Si–D stretches of 2-silylthiophene, deuterated, with 3 quanta

In 2-silylthiophene (SMILES [SiH3]c1cccs1), take 3 Si–D bonds that share their Si atom (with D in place of H), namely those of the SiD₃ group, and no other motion. With Δrᵢ a bond's extension and Morse parameters a = (1.46, 1.47, 1.47) Å⁻¹, let xᵢ = aᵢΔrᵢ ∈ ℝ, pᵢ = −i∂/∂xᵢ and yᵢ = 1 − exp(−xᵢ). Masses, angles and B3LYP/def2-SVP force constants, rounded, give in cm⁻¹

H = 19.1p₁² + 19.4(p₂² + p₃²) − 0.86(p₁p₂ + p₁p₃) − 0.79p₂p₃ + 33900y₁² + 33100(y₂² + y₃²) + 660(y₁y₂ + y₁y₃) + 850y₂y₃.

With eigenvalues E₀ ≤ E₁ ≤ … counted by multiplicity, enclose the cluster E₁₀ to E₁₉, in which the bonds share 3 quanta. All claims are about this model, not about experiment.

Bounds, including derived ones and the highest Ritz value, are rounded outwards (lower ones down, upper ones up), and the fraction paid for each cross term is rounded up. Percentages come from the printed numbers.

Uncoupled, the Morse levels are 1609.335(v + ½) − 19.1(v + ½)² for bond 1 and 1602.673(v + ½) − 19.4(v + ½)² for bonds 2, 3. In products of those states the cluster's diagonal energies are 6993.1 for |300⟩; 7063.1 for |210⟩, |201⟩; 7055.3 for |120⟩, |102⟩; 7094.6 for |111⟩; 6969.7 for |030⟩, |003⟩; 7048.3 for |021⟩, |012⟩. Moving one quantum gives elements such as ⟨300|H|210⟩ = −16.1, ⟨210|H|201⟩ = −5.8, ⟨210|H|120⟩ = −18.6, ⟨210|H|111⟩ = −13.4 and ⟨120|H|111⟩ = −8.1; for harmonic bonds 1 and 2 with a single quantum it would be −0.43·41.72 + 330/41.72 = −10.0, where 41.72 is the geometric mean of √(33900/19.1) and √(33100/19.4). The eigenvalues of this block are the usual local-mode estimate, and are not bounds.

To count levels, pay for each cross term out of its two squares (2|ab| ≤ a² + b²). That leaves (0.954, 0.956, 0.956) of the pᵢ² terms and (0.98, 0.977, 0.977) of the yᵢ² terms, so H is at least a sum of Morse oscillators with levels 1556.087(v + ½) − 18.2214(v + ½)² for bond 1 and 1548.892(v + ½) − 18.5464(v + ½)² for bonds 2, 3. It gives E₁₀ ≥ 6737.2, which is 225 too low. But it has just 20 states with at most 3 quanta, and the lowest of the others, |004⟩, proves E₂₀ ≥ 8137.7.

That is 1030 above the highest Ritz value in those 20 products, 7107.81, so Temple's inequality, with that Ritz vector's variance, gives E₁₉ ≥ 7102.86. For the other levels it would divide by spacings inside the cluster. Lehmann's method needs only the outer gap: if (H − λ)(H − 8137.7) is negative on a j-dimensional space, then E_(20−j) > λ. The table gives the distance between Lehmann's and Ritz's bounds before rounding (but with their floating-point margins), for three levels and for the widest in the cluster, which is also given relative to the cluster's spread of 144.

quanta in the basis | functions | E₀ | E₁₀ | E₁₉ | widest | widest/spread | time
≤ 3 | 20 | 0.00086 | 6.1 | 4.9 | 9.9 | 6.9% | 40 ms
≤ 5 | 56 | 5.0×10⁻⁶ | 0.59 | 0.40 | 0.88 | 0.61% | 90 ms
≤ 7 | 120 | 2.7×10⁻⁷ | 0.0036 | 0.0037 | 0.0055 | 0.0038% | 200 ms
≤ 9 | 220 | 3.2×10⁻⁷ | 5.1×10⁻⁵ | 3.7×10⁻⁵ | 6.8×10⁻⁵ | 4.7×10⁻⁵% | 800 ms

The best enclosures are 2392.54252 ≤ E₀ ≤ 2392.54253 and the following. The last column is the Ritz state's weight on products with all quanta in one bond, uncertified.

level | enclosure | block's eigenvalue | which is | weight
E₁₀ | [6962.10210, 6962.10216] | 6964.35 | too high | 0.91
E₁₁ | [6963.20867, 6963.20873] | 6965.34 | too high | 0.94
E₁₂ | [6982.66930, 6982.66936] | 6984.92 | too high | 0.87
E₁₃ | [7023.09005, 7023.09013] | 7025.61 | too high | 0.12
E₁₄ | [7040.69216, 7040.69222] | 7042.78 | too high | 0.05
E₁₅ | [7044.84451, 7044.84456] | 7046.96 | too high | 0.06
E₁₆ | [7060.04719, 7060.04724] | 7061.53 | too high | 0.01
E₁₇ | [7076.08219, 7076.08224] | 7077.50 | too high | 0.04
E₁₈ | [7082.59139, 7082.59144] | 7083.87 | too high | 0.004
E₁₉ | [7106.15240, 7106.15245] | 7107.60 | too high | 0.01

The same calculation encloses the lower clusters. The lowest 3 levels of a cluster span [30.928, 30.929] with 1 quantum, [19.959, 19.960] with 2 and [20.567, 20.568] with 3.

Gaps and ratios use the printed bounds unless stated. Intermediate decimals and uncertified values are each rounded from full precision.